Three-index conditions on a few orbitals: 1H-1,2,4-triazole (C₂H₃N₃) with N2–H3 at 1.2 Å, (8e, 8o)

The model geometry is planar Cs, with these bond lengths in Å: C1–N1 1.35; C1–N3 1.31; C2–N1 1.31; C2–N2 1.35; N2–N3 1.34; C1–H1 1.07; C2–H2 1.07; N2–H3 1.01. Angles: N3–C1–N1 114°, C2–N1–C1 104°, H1–C1–N1 123°, H2–C2–N1 126°, H3–N2–N3 121°. From there N2–H3 is set to 1.2 Å, the pieces moving rigidly. H is the Coulomb Hamiltonian of 8 electrons in the 8 natural orbitals of a ¹A′ CASSCF/6-31G solution, with 14 inner orbitals (13 a′, 1 a″) kept full. This finite model is defined by its integrals in double precision, and its lower bounds say nothing about the continuum.

Orbitals (Cs labels; main atomic weights):
1 (a′): σ(C1–N1); N1 2p 52%, C1 2p 31%
2 (a′): σ(N2–H3); N2 2p 48%, H3 1s 36%
3 (a″): π(C1–N1, C2–N1); N1 2p 54%, C1 2p 28%
4 (a″): π(C1–N3); N3 2p 49%, C2 2p 23%
5 (a″): π*(N2–N3, C1–N3); N3 2p 39%, C1 2p 31%
6 (a″): π*(C1–N1, C2–N1); N1 2p 41%, C2 2p 33%
7 (a′): σ*(N2–H3); H3 1s 60%, N2 2p 24%
8 (a′): σ*(C1–N1); N1 2p 32%, C1 2p 31%, C1 2s 21%

The determinant Φ with occupations |22220000⟩ lies at −240.6363 hartree. E is H's lowest singlet eigenvalue, in millihartree (mEh) from there, and −E will be called the correlation energy. On which orbitals must T1 and T2′ be imposed to mend the DQG lower bound?

Energy bounds are rounded outwards (lower ones down, upper ones up). The gaps and percentages that follow come from the printed numbers.

⟨H⟩ is linear in the one- and two-electron density matrices (the moments), so its minimum under conditions that every state obeys is a lower bound, here certified in interval arithmetic. The minimizing moments are called the optimum. With annihilators a, occupations n = a†a and their total N, ⟨B†B⟩ ≥ 0 for any linear combination B of monomials aa (D), a†a† (Q) or a†a (G). For aaa (T1) or a†aa (T2), the three-electron terms cancel in ⟨B†B + BB†⟩ ≥ 0. T2′ is ⟨B†B + CC†⟩ ≥ 0, where C is of type a†aa and B adds single annihilators to it. The moments are spin-invariant, and obey the sum rules ⟨X(N − 8)⟩ = ⟨XS_z⟩ = 0 for X = 1 or a†a.

Full CI (900 ¹A′ functions) gives a state Ψ with the leading weights |22220000⟩ 0.904, |22202000⟩ 0.031, |20220020⟩ 0.014, |22020200⟩ 0.013, |22111100⟩ 0.013, |12120101⟩ 0.0070 and occupations 1.979, 1.968, 1.942, 1.911, 0.087, 0.060, 0.032, 0.021. Ψ proves E ≤ −111.537 and is numerically exact, so a lower bound's gap to that is its own slack. DQG gives E ≥ −123.16 in 0.4 s, a gap of 11.623 mEh, or 10% of the correlation energy.

Restricted to k orbitals, T1 and T2′ are matrices with one row for each operator, or k(2k² − k + 1) spin-adapted rows. The DQG optimum, with (uncertified) occupations 1.974, 1.966, 1.933, 1.906, 0.094, 0.068, 0.033, 0.026, violates them by over 10⁻⁵ on 18 of the 28 pairs, 56 of the 56 triples and 70 of the 70 quadruples of orbitals. An eigenvalue is the least value of a condition's mean square over B with coefficients of norm 1. Each line below adds the conditions on one of the most violated sets to DQG, or on all sets of a size at once, as separate matrices.
orbitals | rows | lowest eigenvalue | E ≥ | DQG gap closed
{4,5} | 14 | −0.0030 | −123.00 | 1.4%
{3,7} | 14 | −0.0030 | −123.14 | 0.2%
{1,2,7} | 48 | −0.012 | −123.10 | 0.5%
{2,3,7} | 48 | −0.0084 | −123.07 | 0.8%
{4,5,6} | 48 | −0.0083 | −122.13 | 8.9%
{1,2,3,7} | 116 | −0.016 | −122.99 | 1.5%
{3,4,5,6} | 116 | −0.015 | −119.10 | 35%
{1,2,7,8} | 116 | −0.015 | −123.00 | 1.4%
{2,3,7,8} | 116 | −0.014 | −122.99 | 1.5%
all pairs | 392 | – | −122.63 | 4.6%
all triples | 2688 | – | −119.89 | 28%
all quadruples | 8120 | – | −115.53 | 66%

Now grow the best of those quadruples, 3 [π(C1–N1, C2–N1)], 4 [π(C1–N3)], 5 [π*(N2–N3, C1–N3)] and 6 [π*(C1–N1, C2–N1)], by adding each time the orbital that exposes the lowest eigenvalue. The DQG optimum violates T1 on the set. For B = a₆↑a₅↓a₄↑ (braces are anticommutators), {B†, B} = n₄↑n₅↓n₆↑ + (1−n₄↑)(1−n₅↓)(1−n₆↑) = 1 − n₄↑ − n₅↓ − n₆↑ + n₄↑n₅↓ + n₄↑n₆↑ + n₅↓n₆↑ has the mean 0.001 in Ψ, but −0.002 in that optimum.
The DQG optimum violates T2′ on the set. Take B₁ = a†₆↓a₄↑a₃↑ and B₂ = a†₄↓a₆↑a₄↑.
rounded mean of | Ψ | DQG
{B₁†, B₁} = n₃↑n₄↑(1−n₆↓) + (1−n₃↑)(1−n₄↑)n₆↓ = n₆↓ + n₃↑n₄↑ − n₃↑n₆↓ − n₄↑n₆↓ | 0.9253 | 0.9388
{B₂†, B₂} = n₄↑(1−n₄↓)n₆↑ + (1−n₄↑)n₄↓(1−n₆↑) | 0.0039 | 0.0011
{B₁†, B₂} = [n₄↑ + (1−n₄↑)]a†₃↑a†₄↓a₆↓a₆↑ = a†₃↑a†₄↓a₆↓a₆↑ | 0.0408 | 0.0583
In the last column the cross term's size exceeds the Cauchy–Schwarz limit √(0.9388×0.0011) = 0.0321. For B = B₁ − 11B₂, ⟨B†B + BB†⟩ = 0.9388 + 121×0.0011 − 22×0.0583 = −0.2107, against 0.4996 in Ψ. With 116 rows on {3,4,5,6} (0.6 s), E ≥ −119.10: 35% of the DQG gap is closed.

Adding orbital 1, 2, 7 or 8 would expose an eigenvalue of −0.0063, −0.0095, −0.0075 or −0.0061, so 2 [σ(N2–H3)] is next. The previous optimum violates T1 on the enlarged set. Take B₁ = a₄↑a₂↓a₂↑, B₂ = a₆↓a₆↑a₄↑, B₃ = a₆↓a₅↑a₄↑ and B₄ = a₅↓a₅↑a₄↑.
rounded mean of | Ψ | optimum
{B₁†, B₁} = n₂↑n₂↓n₄↑ + (1−n₂↑)(1−n₂↓)(1−n₄↑) = 1 − n₂↑ − n₂↓ − n₄↑ + n₂↑n₂↓ + n₂↑n₄↑ + n₂↓n₄↑ | 0.94098 | 0.94502
{B₂†, B₂} = n₄↑n₆↑n₆↓ + (1−n₄↑)(1−n₆↑)(1−n₆↓) | 0.04846 | 0.04961
{B₃†, B₃} = n₄↑n₅↑n₆↓ + (1−n₄↑)(1−n₅↑)(1−n₆↓) | 0.00870 | 0.00944
{B₄†, B₄} = n₄↑n₅↑n₅↓ + (1−n₄↑)(1−n₅↑)(1−n₅↓) | 0.00502 | 0.00592
{B₁†, B₂} = [n₄↑ + (1−n₄↑)]a†₂↑a†₂↓a₆↓a₆↑ = a†₂↑a†₂↓a₆↓a₆↑ | −0.00136 | −0.00083
{B₁†, B₃} = [n₄↑ + (1−n₄↑)]a†₂↑a†₂↓a₆↓a₅↑ = a†₂↑a†₂↓a₆↓a₅↑ | 0.00241 | 0.01541
{B₁†, B₄} = [n₄↑ + (1−n₄↑)]a†₂↑a†₂↓a₅↓a₅↑ = a†₂↑a†₂↓a₅↓a₅↑ | −0.00446 | −0.02214
{B₂†, B₃} = [n₄↑n₆↓ − (1−n₄↑)(1−n₆↓)]a†₆↑a₅↑ = −(1 − n₄↑ − n₆↓)a†₆↑a₅↑ | −0.00358 | −0.00496
{B₂†, B₄} = [n₄↑ + (1−n₄↑)]a†₆↑a†₆↓a₅↓a₅↑ = a†₆↑a†₆↓a₅↓a₅↑ | 0.00790 | 0.00894
{B₃†, B₄} = [n₄↑n₅↑ − (1−n₄↑)(1−n₅↑)]a†₆↓a₅↓ = −(1 − n₄↑ − n₅↑)a†₆↓a₅↓ | 0.00483 | 0.00508
For B = B₁ − 5B₂ − 14B₃ + 20B₄, the last column gives ⟨B†B + BB†⟩ = 0.94502 + 25×0.04961 + 196×0.00944 + 400×0.00592 + 10×0.00083 − 28×0.01541 − 40×0.02214 − 140×0.00496 − 200×0.00894 − 560×0.00508 = −0.23247, against 0.84740 in Ψ.
The previous optimum violates T2′ on the enlarged set. Take B₁ = a†₂↓a₆↓a₆↑ and B₂ = a†₂↓a₃↓a₃↑.
rounded mean of | Ψ | optimum
{B₁†, B₁} = (1−n₂↓)n₆↑n₆↓ + n₂↓(1−n₆↑)(1−n₆↓) = n₂↓ − n₂↓n₆↑ − n₂↓n₆↓ + n₆↑n₆↓ | 0.9450 | 0.9604
{B₂†, B₂} = (1−n₂↓)n₃↑n₃↓ + n₂↓(1−n₃↑)(1−n₃↓) | 0.0302 | 0.0119
{B₁†, B₂} = [(1−n₂↓) + n₂↓]a†₆↑a†₆↓a₃↓a₃↑ = a†₆↑a†₆↓a₃↓a₃↑ | −0.1167 | −0.1183
In the last column the cross term's size exceeds the Cauchy–Schwarz limit √(0.9604×0.0119) = 0.1069. For B = B₁ + 7B₂, ⟨B†B + BB†⟩ = 0.9604 + 49×0.0119 − 14×0.1183 = −0.1127, against 0.7910 in Ψ. With 230 rows on {2,3,4,5,6} (0.6 s), E ≥ −118.81: 37% of the DQG gap is closed.

Adding orbital 1, 7 or 8 would expose an eigenvalue of −0.0071, −0.0056 or −0.0072, so 8 [σ*(C1–N1)] is next. The previous optimum violates T1 on the enlarged set. Take B₁ = a₈↑a₄↑a₂↑ and B₂ = a₆↑a₅↑a₄↑.
rounded mean of | Ψ | optimum
{B₁†, B₁} = n₂↑n₄↑n₈↑ + (1−n₂↑)(1−n₄↑)(1−n₈↑) = 1 − n₂↑ − n₄↑ − n₈↑ + n₂↑n₄↑ + n₂↑n₈↑ + n₄↑n₈↑ | 0.0103 | 0.0029
{B₂†, B₂} = n₄↑n₅↑n₆↑ + (1−n₄↑)(1−n₅↑)(1−n₆↑) | 0.0001 | 0.0000
{B₁†, B₂} = −[n₄↑ + (1−n₄↑)]a†₂↑a†₈↑a₆↑a₅↑ = −a†₂↑a†₈↑a₆↑a₅↑ | 0.0000 | 0.0016
In the last column B₂ has a mean square of about zero, which by Cauchy–Schwarz leaves no room for such a cross term. For B = B₁ − 2B₂, ⟨B†B + BB†⟩ = 0.0029 + 4×0.0000 − 4×0.0016 = −0.0035, against 0.0107 in Ψ.
The previous optimum violates T2′ on the enlarged set. Take B₁ = n₈↑a₃↑, B₂ = n₈↓a₃↑ and B₃ = a†₈↓a₈↑a₃↓.
rounded mean of | Ψ | optimum
{B₁†, B₁} = n₃↑n₈↑ + (1−n₃↑)n₈↑ = n₈↑ | 0.0104 | 0.0123
{B₂†, B₂} = n₃↑n₈↓ + (1−n₃↑)n₈↓ | 0.0104 | 0.0123
{B₃†, B₃} = n₃↓n₈↑(1−n₈↓) + (1−n₃↓)(1−n₈↑)n₈↓ | 0.0033 | 0.0011
{B₁†, B₂} = n₃↑n₈↑n₈↓ + (1−n₃↑)n₈↑n₈↓ = n₈↑n₈↓ | 0.0059 | 0.0087
{B₁†, B₃} = a†₈↓a₈↑a₃↓a†₃↑a†₈↑a₈↑ = −a†₃↑a†₈↓a₈↑a₃↓ | −0.0012 | −0.0025
{B₂†, B₃} = a†₃↑a†₈↓a₈↓a†₈↓a₈↑a₃↓ = a†₃↑a†₈↓a₈↑a₃↓ | 0.0012 | 0.0025
For B = B₁ − B₂ + 2B₃, the last column gives ⟨B†B + BB†⟩ = 0.0123 + 0.0123 + 4×0.0011 − 2×0.0087 − 4×0.0025 − 4×0.0025 = −0.0084, against 0.0126 in Ψ. With 402 rows on {2,3,4,5,6,8} (1.2 s), E ≥ −117.07: 52% of the DQG gap is closed.

Adding orbital 1 or 7 would expose an eigenvalue of −0.013 or −0.016, so 7 [σ*(N2–H3)] is next. With 644 rows on {2,3,4,5,6,7,8} (2.6 s), E ≥ −115.84: 63% of the DQG gap is closed.

Orbital 1 [σ(C1–N1)] comes last. With 968 rows on {1,2,3,4,5,6,7,8} (7.0 s), E ≥ −111.881: 97% of the DQG gap is closed, and 0.344 mEh (0.31% of the correlation energy) is left.

Leaving one orbital out loses part of the full gain, from DQG to T1 and T2′ on all orbitals:
orbital | occupation in Ψ | E ≥ | share of the full gain lost
1 [σ(C1–N1)] | 1.979 | −115.84 | 35%
2 [σ(N2–H3)] | 1.968 | −113.57 | 15%
3 [π(C1–N1, C2–N1)] | 1.942 | −117.91 | 53%
4 [π(C1–N3)] | 1.911 | −116.68 | 43%
5 [π*(N2–N3, C1–N3)] | 0.087 | −117.53 | 50%
6 [π*(C1–N1, C2–N1)] | 0.060 | −117.76 | 52%
7 [σ*(N2–H3)] | 0.032 | −113.054 | 10%
8 [σ*(C1–N1)] | 0.021 | −115.63 | 33%

So 6 of the 8 orbitals, with 42% of the rows, bring 54% of what all 8 gain.